Ising model on the hcp lattice: how to share the energy among clusters

The infinite hcp lattice consists of the integer points (x, y, z) with x − y ≡ 0 mod 3 for even z and x − y ≡ 1 mod 3 for odd z, with metric R² = x² + xy + y² + 2z². Each site has a spin σ = ±1, and H = Σ J σᵢσⱼ − Σ h σᵢ, counting each pair once, with couplings labelled by symmetry class.

class | R² | example | pairs per site
1 | 3 | (0,0,0) to (1,1,0), Δz = 0 | 3
1′ | 3 | (0,0,0) to (1,0,1), Δz = ±1 | 3
3 | 8 | (0,0,0) to (0,0,2) | 1
4 | 9 | (0,0,0) to (2,1,1), Δz = ±1 | 6

Bound the ground-state energy per site, E₀, for (J₁, J₁′, J₃, J₄, h) = (3, 1, 1, 2, 28), (−4, 4, −1, 1, 16) and (5, 2, 1, 1, 25).

With spatial averages M = ⟨σ⟩ and C = ⟨σᵢσⱼ⟩, the energy per site is E = 3J₁C₁ + 3J₁′C₁′ + J₃C₃ + 6J₄C₄ − hM. If a cluster's energy ε averages to E over its symmetry images, then E₀ ≥ min ε. Equal shares divide each coefficient by the number of such terms in the cluster. Optimized shares, from a linear program, move weight between terms that are congruent under the lattice's symmetries. Consistent marginals also allow differences of congruent products that are not in H, which average to zero too. Every bound is checked exactly on all states. The clusters need not be nested, and a site's letter also stands for its value.

sites | cluster | terms in M, C₁, C₁′, C₃, C₄ | states up to symmetry
5 | a (1,0,−1), b (1,1,0), c (2,2,0), d (0,3,0), e (1,0,1) | 5, 3, 2, 1, 4 | 18
9 | a (0,0,0), b (1,1,0), c (−1,2,0), d (0,−1,1), e (2,1,1), f (−2,3,1), g (0,0,2), k (1,1,2), l (−1,2,2) | 9, 6, 6, 3, 12 | 74
11 | a (1,0,−1), b (3,−3,0), c (4,−2,0), d (−1,−1,0), e (2,−1,0), f (0,0,0), g (−2,1,0), k (1,1,0), l (2,2,0), m (0,3,0), o (1,0,1) | 11, 12, 6, 1, 12 | 312
13 | a (1,0,−1), b (2,1,−1), c (0,2,−1), d (2,−1,0), e (0,0,0), f (3,0,0), g (1,1,0), k (−1,2,0), l (2,2,0), m (0,3,0), o (1,0,1), p (2,1,1), r (0,2,1) | 13, 18, 18, 3, 12 | 872

The 5-site cluster can be checked by hand. The table below lists its states up to symmetry, with their sums of the terms in M, C₁, C₁′, C₃, C₄, and their energies.
For (3, 1, 1, 2, 28), equal shares for (M, C₁, C₁′, C₃, C₄) are (−28/5, 3, 3/2, 1, 3), which gives ε₁ ≥ −83/5. Adding (47/70)(a + e) − (73/70)(c + d) + (26/35)b − (3/7)cd + (3/14)(bc + bd), which averages to 0, gives ε₁′ ≥ −93/7.
For (−4, 4, −1, 1, 16), equal shares are (−16/5, −4, 6, −1, 3/2), which gives ε₂ ≥ −171/5. Adding −(4/5)(a + e) + (4/5)(c + d), which averages to 0, gives ε₂′ ≥ −31.
For (5, 2, 1, 1, 25), equal shares are (−5, 5, 3, 1, 3/2), which gives ε₃ ≥ −19. Adding (4/3)(a + e) − (8/3)b, which averages to 0, gives ε₃′ ≥ −41/3.

abcde | sums of its terms | 10ε₁ | 7ε₁′ | 10ε₂ | 5ε₂′ | 2ε₃ | 3ε₃′
+++++ | 5, 3, 2, 1, 4 | −30 | −21 | −110 | −55 | 6 | 9
++++− | 3, 3, 0, −1, 0 | −88 | −71 | −206 | −95 | −2 | −11
+++−+ | 3, −1, 2, 1, 0 | −158 | −93 | 54 | 19 | −26 | −39
+++−− | 1, −1, 0, −1, 0 | −96 | −59 | 18 | 9 | −22 | −41
++−−+ | 1, −1, 2, 1, −4 | −166 | −93 | 58 | 13 | −18 | −27
++−−− | −1, −1, 0, −1, 0 | 16 | 25 | 82 | 33 | −2 | −11
+−+++ | 3, −1, −2, 1, 4 | −98 | −85 | −126 | −63 | −38 | −41
+−++− | 1, −1, 0, −1, 0 | −96 | −93 | 18 | 17 | −22 | −25
+−+−+ | 1, −1, −2, 1, 0 | −106 | −67 | −122 | −69 | −30 | −29
+−+−− | −1, −1, 0, −1, 0 | 16 | 9 | 82 | 41 | −2 | 5
+−−−+ | −1, 3, −2, 1, −4 | 6 | 23 | −278 | −155 | 18 | 43
+−−−− | −3, 3, 0, −1, 0 | 248 | 183 | −14 | −15 | 58 | 95
−+++− | 1, 3, −2, 1, −4 | −106 | −93 | −342 | −155 | −2 | −19
−++−− | −1, −1, −2, 1, 0 | 6 | 3 | −58 | −21 | −10 | −31
−+−−− | −3, −1, −2, 1, 4 | 238 | 171 | 66 | 33 | 22 | 17
−−++− | −1, −1, 2, 1, −4 | −54 | −73 | 122 | 77 | 2 | 3
−−+−− | −3, −1, 2, 1, 0 | 178 | 113 | 246 | 131 | 34 | 51
−−−−− | −5, 3, 2, 1, 4 | 530 | 371 | 210 | 105 | 106 | 159

For (3, 1, 1, 2, 28), take σ = −1 only at (0,0,0), (0,2,1), with periods (0,0,2), (2,2,0), (−2,4,0) (8-site cell, D0₁₉ order). Its moments (M, C₁, C₁′, C₃, C₄) are (1/2, 0, 0, 1, 0), so E₀ ≤ −13. The table gives a lowest state of each cluster under equal shares, and its lower bounds. Gaps, in brackets, are relative to the ordering energy (a uniformly random configuration’s energy minus this one’s), 13. An entry “same” repeats the bound to its left.

sites | lowest state | equal | optimized | marginals
5 | ++−−+ | −83/5 (28%) | −93/7 (2.2%) | same
9 | +++−−−+++ | −43/3 (10%) | −14 (7.7%) | same
11 | −+++++++++− | −251/11 (76%) | −13 | same
13 | ++−+−+++−−++− | −590/39 (16%) | −145/11 (1.4%) | −13

So E₀ = −13. On 5 sites equal shares pick ++−−+, which, averaged over the cluster's symmetries, gives ⟨c⟩ = −1 but ⟨a⟩ = 1, although these are congruent. On 13 sites optimized shares still allow ++++−−+++−+++ (2/11), ++−++++−−+++− (6/11) and ++−+++−++++−+ (3/11), which give ⟨ago⟩ = 9/11 but ⟨ado⟩ = 1/11.

For (−4, 4, −1, 1, 16), take σ = −1 only where z ≡ 1 mod 2 (2-site cell). Its moments are (0, 1, −1, 1, −1), so E₀ ≤ −31. Gaps, in brackets, are relative to the ordering energy, 31. Consistent marginals gain nothing over optimized shares on these clusters.

sites | lowest state | equal | optimized
5 | −+++− | −171/5 (10%) | −31
9 | +++−−−+++ | −109/3 (17%) | −31
11 | −+++++++++− | −453/11 (33%) | −31
13 | −−−+++++++−−− | −419/13 (4.0%) | −31

So E₀ = −31.

For (5, 2, 1, 1, 25), take σ = −1 only where y + z ≡ 0 mod 3 (6-site cell). Its moments are (1/3, −1/3, 1/9, −1/3, 1/9), so E₀ ≤ −37/3. Gaps, in brackets, are relative to the ordering energy, 37/3. Consistent marginals gain nothing over optimized shares on these clusters.

sites | lowest state | equal | optimized
5 | +−+++ | −19 (54%) | −41/3 (11%)
9 | ++−++++−+ | −137/9 (23%) | −41/3 (11%)
11 | ++++−+−−+++ | −147/11 (8.4%) | −37/3
13 | ++−+−+−+−+++− | −179/13 (12%) | −37/3

So E₀ = −37/3. On 5 sites equal shares pick +−+++, which gives ⟨b⟩ = −1 but ⟨a⟩ = 1.

The linear programs for the two largest clusters took 0.1 s on 11 sites and 0.4 s on 13 sites.